Bottom of the lowest band, from local energies, in a centred rectangular lattice with plane group cm

A particle in the infinite continuum has H = −∇² + V, where

V = 1.5 C₁ + 3 C₂ − C₃
C₁ = cos x cos y
C₂ = cos x sin y
C₃ = cos 2y

The coordinates are the phases bᵢ·r of the conventional cell's reciprocal basis, so ∇² = ∂x² + 2∂y², with energies in units of ħ²b₁²/2m. Reciprocal vectors G = (h, j) have integer entries with h + j even, and |G|² = h² + 2j². Bound the least energy E₀, which is measured from V's mean.

Bounds are rounded outwards (lower ones down, upper ones up). Percentages come from the printed numbers.

Term by term V ≥ −(1.5×1 + 3×1 + 1×1) = −5.5, and subdividing the cell proves V ≥ v = −3.31. To improve on E₀ ≥ −3.31, write H = (∇ + ∇S)†·(∇ + ∇S) + ε, with S real and periodic. Here ε = V + ∇²S − |∇S|² is the local energy of exp(−S). The first term is nonnegative and annihilates exp(−S), so min ε ≤ E₀ ≤ max ε (Barta).

Build S from C₁, C₂ and C₃. Each symmetrized wave C below has −∇²C = tC, so its coefficient in ∇Cᵢ·∇Cⱼ is that in CᵢCⱼ times (tᵢ + tⱼ − t)/2.

wave | t | size at most
C₁ | 3 | 1
C₂ | 3 | 1
C₃ | 8 | 1
C₄ = cos 2x | 4 | 1
C₅ = sin 2y | 8 | 1
C₆ = cos 2x cos 2y | 12 | 1
C₇ = cos 2x sin 2y | 12 | 1
C₈ = cos x cos 3y | 19 | 1
C₉ = cos x sin 3y | 19 | 1
C₁₀ = cos 4y | 32 | 1

C₁² = 1/4 + (1/4) C₄ + (1/4) C₃ + (1/4) C₆, so |∇C₁|² = 3/4 + (1/4) C₄ − (1/4) C₃ − (3/4) C₆
C₁C₂ = (1/4) C₅ + (1/4) C₇, so ∇C₁·∇C₂ = −(1/4) C₅ − (3/4) C₇
C₁C₃ = (1/2) C₁ + (1/2) C₈, so ∇C₁·∇C₃ = 2 C₁ − 2 C₈
C₂² = 1/4 + (1/4) C₄ − (1/4) C₃ − (1/4) C₆, so |∇C₂|² = 3/4 + (1/4) C₄ + (1/4) C₃ + (3/4) C₆
C₂C₃ = −(1/2) C₂ + (1/2) C₉, so ∇C₂·∇C₃ = −2 C₂ − 2 C₉
C₃² = 1/2 + (1/2) C₁₀, so |∇C₃|² = 4 − 4 C₁₀

For S = s₁C₁ + s₂C₂ + s₃C₃, ε has mean −0.75 s₁² − 0.75 s₂² − 4 s₃², and its terms include C₁ times 1.5 − 3 s₁ − 4 s₁s₃, C₂ times 3 − 3 s₂ + 4 s₂s₃ and C₃ times −1 − 8 s₃ + 0.25 s₁² − 0.25 s₂².

The coefficients 0.5, 1 and −0.125 would make ∇²S cancel V. Tuned for a term-by-term estimate, S = 0.59 C₁ + 0.59 C₂ − 0.12 C₃ gives
ε = −0.57975 + 0.0132 C₁ + 0.9468 C₂ − 0.04 C₃ − 0.17405 C₄ + 0.17405 C₅ + 0.52215 C₇ − 0.2832 C₈ − 0.2832 C₉ + 0.0576 C₁₀.
The waves add up to at most 2.4943 in size, so E₀ ≥ −3.075.

Tuned for the true minimum, S = 0.39 C₁ + 0.55 C₂ − 0.08 C₃ gives
ε = −0.36655 + 0.4548 C₁ + 1.174 C₂ − 0.3976 C₃ − 0.11365 C₄ + 0.10725 C₅ − 0.1128 C₆ + 0.32175 C₇ − 0.1248 C₈ − 0.176 C₉ + 0.0256 C₁₀.
At (0, π), ε ≈ −1.295, and subdivision proves −1.312 ≤ ε ≤ 1.66 everywhere.

Since min ε is concave in S, it can be maximized numerically, and then proved by subdivision. The listed waves join S in order of their terms' sizes in the last ε above. The shortfall is measured from the upper end of −0.8100 ≤ E₀ ≤ −0.8099, which Ritz's method and a Schur complement give in 463 fully symmetric functions (the ground state is positive, so it has that symmetry).

waves in S | rounded coefficients of C₁, C₂, C₃ | E₀ ≥ | relative shortfall | time
C₁, C₂ and C₃ | 0.40, 0.55, −0.079 | −1.304 | 61% | 25 ms
+ C₇, C₉ | 0.45, 0.65, −0.099 | −1.180 | 46% | 36 ms
+ C₄, C₆, C₈ | 0.47, 0.70, −0.10 | −0.950 | 17% | 46 ms
+ C₅, C₁₀ | 0.49, 0.72, −0.11 | −0.929 | 15% | 71 ms
+ 10 more from the previous row's ε | 0.52, 0.77, −0.11 | −0.840 | 3.7% | 0.1 s
+ 20 more from the previous row's ε | 0.53, 0.79, −0.12 | −0.823 | 1.6% | 0.6 s

The dual of the first row minimizes the energy over densities subject only to the uncertainty relation ⟨−∇²⟩ ≥ (9/4) ⟨C₁⟩²/⟨3/4 + (1/4) C₄ − (1/4) C₃ − (3/4) C₆⟩ and those for other mixtures of C₁, C₂ and C₃. These means are uncertified:

mean of | relaxed density | ground state
C₁ | −0.35 | −0.27
C₂ | −0.46 | −0.33
C₃ | −0.025 | 0.040
−∇² | 0.58 | 0.62

Second-order perturbation theory gives −1.5²×(1/4)/3 − 3²×(1/4)/3 − 1²×(1/2)/8 ≈ −1.000, which is provably too low, by about 23% of |E₀|.